Seven strictly correlated electrons in a row of four model atoms

On a continuous line, the density ρ is a sum of normalized peaks, with weights 3 for exp(−|x|), 2 for exp(−2|x − 2|), 1 for exp(−1.5|x − 6|) and 1 for exp(−2|x − 10|). Pairs at distance d repel with w = 1/d. V is the least mean repulsion of any plan, a joint distribution of the seven positions with density ρ.

Bounds on the repulsion are rounded outwards (lower ones down, upper ones up). Gaps come from the printed numbers.

Let N(x) be the mean number to the left of x. For falling, convex w, Seidl's plan is optimal (Colombo, De Pascale and Di Marino): draw t uniformly from (0, 1), and put the electrons where N(x) = t, t + 1, t + 2, t + 3, t + 4, t + 5 and t + 6. It keeps the count in every interval as steady as whole numbers allow. Here the electrons' territories meet at x = −0.41, 0.37, 1.47, 2.10, 4.21 and 8.29.

To bound its energy, cut t into K equal slices. Since w is convex, a pair's mean repulsion in a slice is at least w at its mean distance (Jensen), and at most the chord of w there, drawn across all distances that the positions' ranges allow (w at the least, if they are unbounded). For K = 5, with the chords from unrounded positions:
t | ranges of the positions | mean positions | repulsion ≥ | ≤
0 to 0.2 | −∞ to −2.02, −0.41 to −0.23, 0.37 to 0.56, 1.47 to 1.64, 2.10 to 2.22, 4.21 to 5.41, 8.29 to 9.55 | −3.02, −0.32, 0.46, 1.56, 2.16, 4.94, 9.13 | 8.46 | 9.31
0.2 to 0.4 | −2.02 to −1.33, −0.23 to −0.08, 0.56 to 0.78, 1.64 to 1.79, 2.22 to 2.38, 5.41 to 5.86, 9.55 to 9.89 | −1.631, −0.155, 0.668, 1.716, 2.300, 5.660, 9.738 | 8.96 | 9.29
0.4 to 0.6 | −1.33 to −0.92, −0.08 to 0.05, 0.78 to 1.02, 1.79 to 1.90, 2.38 to 2.61, 5.86 to 6.15, 9.89 to 10.11 | −1.109, −0.012, 0.899, 1.846, 2.491, 6.006, 10.001 | 9.12 | 9.43
0.6 to 0.8 | −0.92 to −0.64, 0.05 to 0.20, 1.02 to 1.26, 1.90 to 2.00, 2.61 to 3.01, 6.15 to 6.62, 10.11 to 10.46 | −0.77, 0.13, 1.14, 1.95, 2.79, 6.36, 10.27 | 9.03 | 9.36
0.8 to 1 | −0.64 to −0.41, 0.20 to 0.37, 1.26 to 1.47, 2.00 to 2.10, 3.01 to 4.21, 6.62 to 8.29, 10.46 to ∞ | −0.520, 0.282, 1.365, 2.049, 3.475, 7.193, 10.960 | 8.56 | 9.28

Averaging over the slices, with the last upper bound standing for V in gap/V:
K | V ≥ | V ≤ | gap/V | time
1 | 8.42 | no bound | – | 0.02 s
2 | 8.70 | 11.99 | 37% | 0.04 s
5 | 8.826 | 9.334 | 5.7% | 0.09 s
20 | 8.861 | 8.902 | 0.46% | 0.3 s
100 | 8.86423 | 8.86711 | 0.032% | 1 s
500 | 8.864454 | 8.864748 | 0.0033% | 6 s

The dual certificate is the Kantorovich potential u, whose slope at x is the leftward force from the other electrons when one is at x. With u(−∞) = 0, uncertified and from unrounded positions:
x | ρ | N(x) | the others | u′ | u
−5 | 0.010 | 0.010 | −0.4, 0.4, 1.5, 2.1, 4.3, 8.5 | 0.14 | 0.88
−4 | 0.027 | 0.027 | −0.4, 0.4, 1.5, 2.1, 4.5, 8.7 | 0.21 | 1.06
−3 | 0.075 | 0.075 | −0.3, 0.4, 1.5, 2.1, 4.9, 9.1 | 0.34 | 1.32
−2 | 0.20 | 0.203 | −0.2, 0.6, 1.6, 2.2, 5.4, 9.6 | 0.63 | 1.78
−1 | 0.56 | 0.554 | 0.0, 1.0, 1.9, 2.6, 6.1, 10.1 | 1.44 | 2.74
0 | 1.5 | 1.518 | −1.1, 0.9, 1.9, 2.5, 6.0, 10.0 | 0.79 | 4.48
1 | 0.82 | 2.584 | −0.9, 0.0, 1.9, 2.6, 6.1, 10.1 | 0.34 | 4.36
2 | 2.2 | 3.798 | −0.6, 0.2, 1.3, 3.0, 6.6, 10.5 | −1.21 | 5.42
3 | 0.35 | 4.796 | −0.6, 0.2, 1.3, 2.0, 6.6, 10.4 | −1.43 | 2.87
4 | 0.10 | 4.979 | −0.4, 0.3, 1.4, 2.1, 7.9, 11.6 | −0.47 | 2.04
5 | 0.18 | 5.099 | −2.7, −0.3, 0.5, 1.6, 2.2, 9.2 | −0.25 | 1.69
6 | 0.75 | 5.496 | −1.1, 0.0, 0.9, 1.8, 2.5, 10.0 | −0.16 | 1.49
7 | 0.17 | 5.888 | −0.5, 0.3, 1.4, 2.0, 3.3, 10.8 | −0.12 | 1.35
8 | 0.056 | 5.984 | −0.4, 0.4, 1.5, 2.1, 4.0, 11.7 | −0.07 | 1.26
9 | 0.14 | 6.062 | −3.2, −0.4, 0.4, 1.5, 2.1, 4.8 | −0.13 | 1.14
10 | 1.0 | 6.499 | −1.1, 0.0, 0.9, 1.8, 2.5, 6.0 | −0.13 | 1.01
11 | 0.14 | 6.932 | −0.5, 0.3, 1.4, 2.1, 3.6, 7.3 | −0.13 | 0.89

Moving the peaks, with their shapes fixed (K = 200):
centres | V ≥ | V ≤
0, 1, 3, 5 | 13.5056 | 13.5072
0, 1.5, 4.5, 7.5 | 10.6244 | 10.6257
0, 3, 9, 15 | 6.87732 | 6.87827
0, 4, 12, 20 | 5.8536 | 5.8548